Lower bounds from smaller clusters, for charges (−1, +2, −3, +2) of masses (10, 5, 1.5, 1)

Four point charges move in continuous three-dimensional space, with H = Σ pᵢ²/2mᵢ + Σᵢ<ⱼ qᵢqⱼ/rᵢⱼ and ħ = 1. Particles 1 to 4 have charges −1, +2, −3, +2 and masses 10, 5, 1.5, 1. E is the bottom of the spectrum, at zero total momentum. Labels such as 12 name groups of particles. Bound E by splitting H.

Bounds are rounded outwards (lower ones down, upper ones up), with each ν in the sums over pairs rounded down. Gaps, and percentages of them, come from the printed numbers.

If H is split into pieces, E is at least the sum of their ground energies. An attraction −g/r with kinetic energy νk²/2, where the momentum k is conjugate to the separation, has the ground energy −g²/(2ν). An isolated pair has ν = 1/mᵢ + 1/mⱼ:
attracting pairs | g | ν | energy alone
12 | 2 | 0.3 | −20/3
14 | 2 | 1.1 | −20/11
23 | 6 | 13/15 | −20.77
34 | 6 | 5/3 | −10.8

Drop the repulsions (13, 24) and divide each particle's kinetic energy equally among its attractions. Rounded down, the pairs get ν₁₂ = 0.15; ν₁₄ = 0.55; ν₂₃ = 13/30; ν₃₄ = 5/6, so E ≥ −½[4/0.15 + 4/0.55 + 36/(13/30) + 36/(5/6)] ≥ −80.109. Better, particle 1 gives all to 12; 2 gives 0.71 to 12 and 0.29 to 23; 3 gives all to 23; 4 gives 0.25 to 14 and 0.75 to 34. Then ν₁₂ = 0.242; ν₁₄ = 0.25; ν₂₃ = 0.7246; ν₃₄ = 0.75, and E ≥ −½[4/0.242 + 4/0.25 + 36/0.7246 + 36/0.75] ≥ −65.106.

At zero total momentum p₁ can be eliminated, and any combination Σcₙpₙ with cⱼ − cᵢ = 1 (and c₁ = 0) is conjugate to the separation of i and j. A semidefinite program picks
k₁₂ = p₂ + 0.749p₃ + 0.53p₄, ν₁₂ = 0.241
k₁₄ = 0.192p₂ + 0.292p₃ + p₄, ν₁₄ = 0.401
k₂₃ = −0.215p₂ + 0.785p₃ + 0.236p₄, ν₂₃ = 0.783
k₃₄ = −0.078p₂ − 0.306p₃ + 0.694p₄, ν₃₄ = 1.215
To three decimals, Σνk² is 0.299p₂² + 0.766p₃² + 1.097p₄² + 0.2p₂·p₃ + 0.198p₂·p₄ + 0.2p₃·p₄, and twice the kinetic energy is 0.3p₂² + 0.767p₃² + 1.1p₄² + 0.2p₂·p₃ + 0.2p₂·p₄ + 0.2p₃·p₄. Unrounded, the latter minus the former is positive semidefinite. So E ≥ −½[4/0.241 + 4/0.401 + 36/0.783 + 36/1.215] ≥ −51.090.

A triple can also keep part of a repulsion. Each takes a positive part of the kinetic form, which fixes its three ν (rounded here, with their shares of the isolated values; the rest of each is spent in triples that lack that pair). Its energy is at least inf (hφ)/φ for its Hamiltonian h and any φ > 0 (Barta). Here log φ is a polynomial of 255 terms in compactified distances, and Bernstein expansions verify the infimum. With optimized shares:
123: potential −2/r₁₂ − 2.46/r₂₃ + 2.13/r₁₃, with ν₁₂ = 0.2741 (91%), ν₂₃ = 0.3414 (39%), ν₁₃ = 0.2009 (26%). Its pair 23 alone would have −8.863, and the triple is above −8.9309.
234: potential −3.54/r₂₃ − 4.56/r₃₄ + 4/r₂₄, with ν₂₃ = 0.5240 (60%), ν₃₄ = 0.9410 (56%), ν₂₄ = 0.2989 (25%). Its pair 23 alone would have −11.96, and the triple is above −12.9817.
134: potential −2/r₁₄ − 1.44/r₃₄ + 0.87/r₁₃, with ν₁₄ = 0.8417 (77%), ν₃₄ = 0.6805 (41%), ν₁₃ = 0.0236 (3.1%). Its pair 14 alone would have −2.376, and the triple is above −3.4823.
No attraction goes to 124. So E ≥ −8.9309 − 12.9817 − 3.4823 ≥ −25.395.

From above, 200 correlated Gaussians give E ≤ −24.043, in ball arithmetic. Relative to that energy:
pieces | E ≥ | gap | seconds
pairs, equal shares | −80.109 | 233% | –
pairs, tuned shares | −65.106 | 171% | –
pairs, mixed momenta | −51.090 | 112% | 0.04
triples | −25.395 | 5.6% | 110
Thus −25.395 ≤ E ≤ −24.043, from the row for triples. Triples close 95% of the gap that pairs leave.

The rest is uncertified. The triples' own trial energies add up to −25.210, so up to about 14% of their gap comes from bounding them, and the rest from the splitting. With the repulsions dropped, the best triples would give about −49.9. In the Gaussian state the repulsion is 5.37 (13) and 7.76 (24), or 49% of the pairs' gap of 27.047. Each triple's mean in that state exceeds its bound. The last column is the loss, relative to |E|, of the best splitting without that triple and its copies.
triple | mean | excess, over all copies | loss without it
123 | −8.5387 | 0.3922 | 22%
234 | −12.4396 | 0.5421 | 42%
134 | −3.0652 | 0.4171 | 6.4%

The relaxations' optimal ⟨1/r⟩, beside the Gaussian state's:
pairs | coupling | pairs' optimum | triples' optimum | Gaussians
12 | −2 | 8.30 | 3.3 | 2.15
13 | +3 | dropped | 2.0 | 1.79
14 | −2 | 4.99 | 2.5 | 2.01
23 | −6 | 7.66 | 6.2 | 6.61
24 | +4 | dropped | 1.9 | 1.94
34 | −6 | 4.94 | 2.5 | 2.20